Sum-rule bounds on the polarizability of MgCl⁻

MgCl⁻ has a bond of 2.42 Å, with z pointing from Mg to Cl. Ĥ is the Coulomb Hamiltonian of 8 electrons (22 more are frozen) in 8 orbitals: 8σ² 3π⁴ 9σ² of Hartree–Fock (RHF) in aug-cc-pVDZ, and the 4 virtual combinations spanning their coupled response to an electric field along z. Its rounded integrals define a finite-basis problem, not the continuum one. Energies are in Eh, with totals counted from E(RHF) = −659.212 Eh. The Fock levels are 8σ −0.286 (91% on Cl), 3π −0.250 (97% on Cl), 9σ −0.052 (96% on Mg), v₁ 0.154, v₂ 0.381 and v₃ 0.404. Percentages are uncertified weights of orbitals on atoms and, below, of vectors in excitations i → a of the RHF determinant (only the largest are listed).

ψ is the lowest of 492 ¹A₁ states (in C₂v). An excited state n, at ω above it, has strength s = |⟨n|Z|ψ⟩|², where Z sums the electrons' coordinates. Bound α_zz = 2Σs/ω in atomic units, from the sums m_k = Σsωᵏ, which are expectation values in ψ, and a sharp floor under ω. Bounds are rounded outwards. Widths are taken from the printed bounds; other table entries, intermediate steps and diagnostics use unrounded values.

Z takes ψ into 491 excited ¹A₁ states, as 56% 9σ → v₁, 21% 3π → v₂ and 14% 8σ → v₃. The lowest (97% 9σ → v₁) has ω ≥ Δ = 0.095. Both ψ and Δ come from an untimed diagonalization, and are then verified. The sums are m₀ = 12.9526, m₁ = 3.09790, m₂ = 1.18887 and m₃ = 0.566338. Putting every ω at Δ gives Unsöld's α_zz ≤ 2m₀/Δ = 25.905/0.095 ≈ 273. The mean is a₁ = m₁/m₀ = 0.23917, so by convexity α_zz ≥ 25.905/0.23917 ≈ 108. With the variance b₁² = m₂/m₀ − a₁² ≈ 0.034583, the worst case is a 2×2 matrix with elements a₁, b₁ and a* that has one level at Δ. That needs a* = 0.095 + 0.034583/(0.23917 − 0.095) ≈ 0.3349, so α_zz ≤ 25.905/(0.23917 − 0.034583/0.3349) ≈ 191. From m₃ the true element is a₂ ≈ 0.3904, and 25.905/(0.23917 − 0.034583/0.3904) ≈ 172 is a lower bound again. In general the sums through m_2k fix k Lanczos steps, and α_zz = 2m₀/(a₁ − b₁²/(a₂ − b₂²/…)). As the derivatives of 1/ω alternate in sign, this is too low when cut off after a_k (Gauss), and too high when closed by the a* that puts a pole at Δ (Radau):
k | a_k | b_k | a* | α_zz ≥ | ≤ | width/middle
1 | 0.2392 | 0.1860 | 0.3349 | 108 | 191 | 56%
2 | 0.3904 | 0.2072 | 0.8683 | 172 | 189 | 9.4%
3 | 1.225 | 0.5025 | 0.8026 | 182.6 | 187.2 | 2.5%
4 | 1.197 | 0.5778 | 0.9412 | 185.2 | 186.9 | 0.91%
5 | 1.588 | 0.9711 | 1.553 | 186.03 | 186.76 | 0.39%
6 | 1.969 | 0.7561 | 1.469 | 186.50 | 186.74 | 0.13%
7 | 2.982 | 1.150 | 0.9693 | 186.59 | 186.71 | 0.064%
8 | 2.462 | 1.301 | 1.229 | 186.621 | 186.682 | 0.033%
9 | 2.709 | 0.9238 | 0.6717 | 186.632 | 186.660 | 0.015%

The 9 steps take 2 ms. At k = 2, Gauss puts the rounded strengths 8.92 at 0.114 and 4.04 at 0.516, and Radau 7.88 at 0.095, 4.95 at 0.451 and 0.12 at 0.952. The uncertified spectrum's main lines are 7.74 at 0.095 (97% 9σ → v₁), 0.874 at 0.308 (87% 9σ → v₃) and 3.15 at 0.498 (59% 8σ → v₃). Radau's pole at Δ gives 88% of its bound, and the real level 87% of α_zz. The upper side has 8.9% of the unrounded slack. The oscillator strengths sum to 2m₁ = 6.20, against 8 active electrons.

For comparison, coupled Hartree–Fock with all electrons and all of aug-cc-pVDZ gives α_zz = 179 (uncertified). At a frequency ν < 0.095, 2/ω becomes 1/(ω − ν) + 1/(ω + ν). At k = 9, the ν² coefficient of α_zz lies in [18049, 18081], and α_zz(ν) in:
ν | k = 1 | k = 2 | k = 9
0.029 | [109, 209] | [182, 206] | [203.348, 203.411]
0.057 | [114, 287] | [224, 282] | [277.66, 278.07]
0.086 | [124, 965] | [378, 942] | [899, 920]

Changing Mg–Cl from 2.42 Å, with new orbitals:
Mg–Cl | Δ | m₀ | a₁ | b₁ | α_zz at k = 1 | at k = 9
2.10 Å | 0.078 | 12.80 | 0.2379 | 0.208 | [107, 226] | [220.736, 220.801]
2.80 Å | 0.115 | 13.15 | 0.2340 | 0.163 | [112, 170] | [165.431, 165.444]

So α_zz falls at each step from 2.10 Å to 2.80 Å.